Local energies for Rydberg atoms with blockade on an open ladder of four rungs

The bonds ⟨ij⟩ are 1–2, 1–3, 2–4, 3–4, 3–5, 4–6, 5–6, 5–7, 6–8, 7–8. Each atom is 0 or 1 (excited, at energy δ), and bonded atoms are never both excited. Each allowed flip has amplitude −g. Enclose the lowest eigenvalue E₀ for
  (a) g = 3 on sites 1, 2, 7, 8 and 1 elsewhere; δ = −3 on sites 1, 2, 7, 8 and −2 elsewhere
  (b) g = 3; δ = −2

Bounds are rounded outwards (lower ones down, upper ones up). Percentages come from the rounded numbers as printed.

(a) No off-diagonal element is positive, so by Perron–Frobenius some ground state is nonnegative and has every symmetry. Up to the site permutations (1 2)(3 4)(5 6)(7 8) and (1 7)(2 8)(3 5)(4 6), the amplitudes (with their weights) are ψ₁ on 00000000 (1), ψ₂ on 10000000 (4), ψ₃ on 00100000 (4), ψ₄ on 10010000 (4), ψ₅ on 10001000 (4), ψ₆ on 10000100 (4), ψ₇ on 10000010 (2), ψ₈ on 10000001 (2), ψ₉ on 00100100 (2), ψ₁₀ on 10011000 (4), ψ₁₁ on 10010010 (4), ψ₁₂ on 10010001 (4), ψ₁₃ on 10011001 (2). The weight w counts the configurations that share an amplitude. H is symmetric for the squared norm Σ wψ², and ⟨H⟩ = Σ wψ(Hψ)/Σ wψ². On the amplitudes, H acts as
  (Hψ)₁ = −12ψ₂ − 4ψ₃
  (Hψ)₂ = −3ψ₁ − 3ψ₂ − ψ₄ − ψ₅ − ψ₆ − 3ψ₇ − 3ψ₈
  (Hψ)₃ = −ψ₁ − 2ψ₃ − 3ψ₄ − 3ψ₅ − 3ψ₆ − ψ₉
  (Hψ)₄ = −ψ₂ − 3ψ₃ − 5ψ₄ − ψ₁₀ − 3ψ₁₁ − 3ψ₁₂
  (Hψ)₅ = −ψ₂ − 3ψ₃ − 5ψ₅ − ψ₁₀ − 3ψ₁₂
  (Hψ)₆ = −ψ₂ − 3ψ₃ − 5ψ₆ − 3ψ₁₁
  (Hψ)₇ = −6ψ₂ − 6ψ₇ − 2ψ₁₁
  (Hψ)₈ = −6ψ₂ − 6ψ₈ − 2ψ₁₂
  (Hψ)₉ = −2ψ₃ − 4ψ₉ − 6ψ₁₀
  (Hψ)₁₀ = −ψ₄ − ψ₅ − 3ψ₉ − 7ψ₁₀ − 3ψ₁₃
  (Hψ)₁₁ = −3ψ₄ − 3ψ₆ − ψ₇ − 8ψ₁₁
  (Hψ)₁₂ = −3ψ₄ − 3ψ₅ − ψ₈ − 8ψ₁₂ − ψ₁₃
  (Hψ)₁₃ = −6ψ₁₀ − 2ψ₁₂ − 10ψ₁₃
The row sums are −16, −15, −13, −16, −13, −12, −14, −14, −12, −15, −15, −16, −18, so E₀ ≥ −18 (Gershgorin).

For any positive ψ, the lowest level is a weighted average of the entry-by-entry ratios Hψ/ψ, as the overlap of ψ with that nonnegative ground state shows. So the least ratio is a lower bound (Barta), while ⟨H⟩ is an upper bound. ψ = (3, 3, 2, 3, 2, 2, 3, 3, 2, 3, 3, 3, 5) gives Hψ = (−44, −43, −30, −45, −31, −28, −42, −42, −30, −47, −42, −47, −74), with ratios of about −14.67, −14.33, −15, −15, −15.5, −14, −14, −14, −15, −15.67, −14, −15.67, −14.8. The least gives E₀ ≥ −47/3 ≥ −15.6667, and ⟨H⟩ = (−132 − 516 − 240 − 540 − 248 − 224 − 252 − 252 − 120 − 564 − 504 − 564 − 740)/(9 + 36 + 16 + 36 + 16 + 16 + 18 + 18 + 8 + 36 + 36 + 36 + 50) = −4896/331 ≤ −14.7915.

ψ = (8, 8, 6, 9, 7, 5, 7, 8, 7, 11, 7, 11, 17) gives Hψ = (−120, −114, −90, −136, −105, −72, −104, −118, −106, −165, −105, −161, −258), with ratios of about −15, −14.25, −15, −15.11, −15, −14.4, −14.86, −14.75, −15.14, −15, −15, −14.64, −15.18. The least gives E₀ ≥ −258/17 ≥ −15.1765, and ⟨H⟩ = (−960 − 3648 − 2160 − 4896 − 2940 − 1440 − 1456 − 1888 − 1484 − 7260 − 2940 − 7084 − 8772)/(64 + 256 + 144 + 324 + 196 + 100 + 98 + 128 + 98 + 484 + 196 + 484 + 578) = −3352/225 ≤ −14.8977.

Hence −15.1765 ≤ E₀ ≤ −14.8977, a gap of 5.7% of the trial energy's depth below the best unsymmetrized configuration (at −10). Numerically (uncertified) E₀ ≈ −14.9188, so the lower bound has 92% of the slack.

(b) Now
  (Hψ)₁ = −12ψ₂ − 12ψ₃
  (Hψ)₂ = −3ψ₁ − 2ψ₂ − 3ψ₄ − 3ψ₅ − 3ψ₆ − 3ψ₇ − 3ψ₈
  (Hψ)₃ = −3ψ₁ − 2ψ₃ − 3ψ₄ − 3ψ₅ − 3ψ₆ − 3ψ₉
  (Hψ)₄ = −3ψ₂ − 3ψ₃ − 4ψ₄ − 3ψ₁₀ − 3ψ₁₁ − 3ψ₁₂
  (Hψ)₅ = −3ψ₂ − 3ψ₃ − 4ψ₅ − 3ψ₁₀ − 3ψ₁₂
  (Hψ)₆ = −3ψ₂ − 3ψ₃ − 4ψ₆ − 3ψ₁₁
  (Hψ)₇ = −6ψ₂ − 4ψ₇ − 6ψ₁₁
  (Hψ)₈ = −6ψ₂ − 4ψ₈ − 6ψ₁₂
  (Hψ)₉ = −6ψ₃ − 4ψ₉ − 6ψ₁₀
  (Hψ)₁₀ = −3ψ₄ − 3ψ₅ − 3ψ₉ − 6ψ₁₀ − 3ψ₁₃
  (Hψ)₁₁ = −3ψ₄ − 3ψ₆ − 3ψ₇ − 6ψ₁₁
  (Hψ)₁₂ = −3ψ₄ − 3ψ₅ − 3ψ₈ − 6ψ₁₂ − 3ψ₁₃
  (Hψ)₁₃ = −6ψ₁₀ − 6ψ₁₂ − 8ψ₁₃
The row sums are −24, −20, −17, −19, −16, −13, −16, −16, −16, −18, −15, −18, −20, so E₀ ≥ −24.

ψ = (6, 5, 4, 5, 4, 3, 4, 5, 4, 5, 3, 5, 6) gives Hψ = (−108, −91, −74, −86, −73, −48, −64, −80, −70, −87, −54, −90, −108), with ratios −18, −18.2, −18.5, −17.2, −18.25, −16, −16, −16, −17.5, −17.4, −18, −18, −18. The least gives E₀ ≥ −37/2 = −18.5, and ⟨H⟩ = (−648 − 1820 − 1184 − 1720 − 1168 − 576 − 512 − 800 − 560 − 1740 − 648 − 1800 − 1296)/(36 + 100 + 64 + 100 + 64 + 36 + 32 + 50 + 32 + 100 + 36 + 100 + 72) = −2412/137 ≤ −17.6058.

ψ = (9, 7, 6, 7, 6, 4, 5, 6, 6, 7, 4, 7, 9) gives Hψ = (−156, −125, −108, −121, −105, −67, −86, −108, −102, −126, −72, −126, −156), with ratios of about −17.33, −17.86, −18, −17.29, −17.5, −16.75, −17.2, −18, −17, −18, −18, −18, −17.33. The least gives E₀ ≥ −18, and ⟨H⟩ = (−1404 − 3500 − 2592 − 3388 − 2520 − 1072 − 860 − 1296 − 1224 − 3528 − 1152 − 3528 − 2808)/(81 + 196 + 144 + 196 + 144 + 64 + 50 + 72 + 72 + 196 + 64 + 196 + 162) ≤ −17.6371.

Hence −18 ≤ E₀ ≤ −17.6371, a gap of 3.8% of the trial energy's depth below the best unsymmetrized configuration (at −8). Numerically E₀ ≈ −17.6450, so the lower bound has 98% of the slack.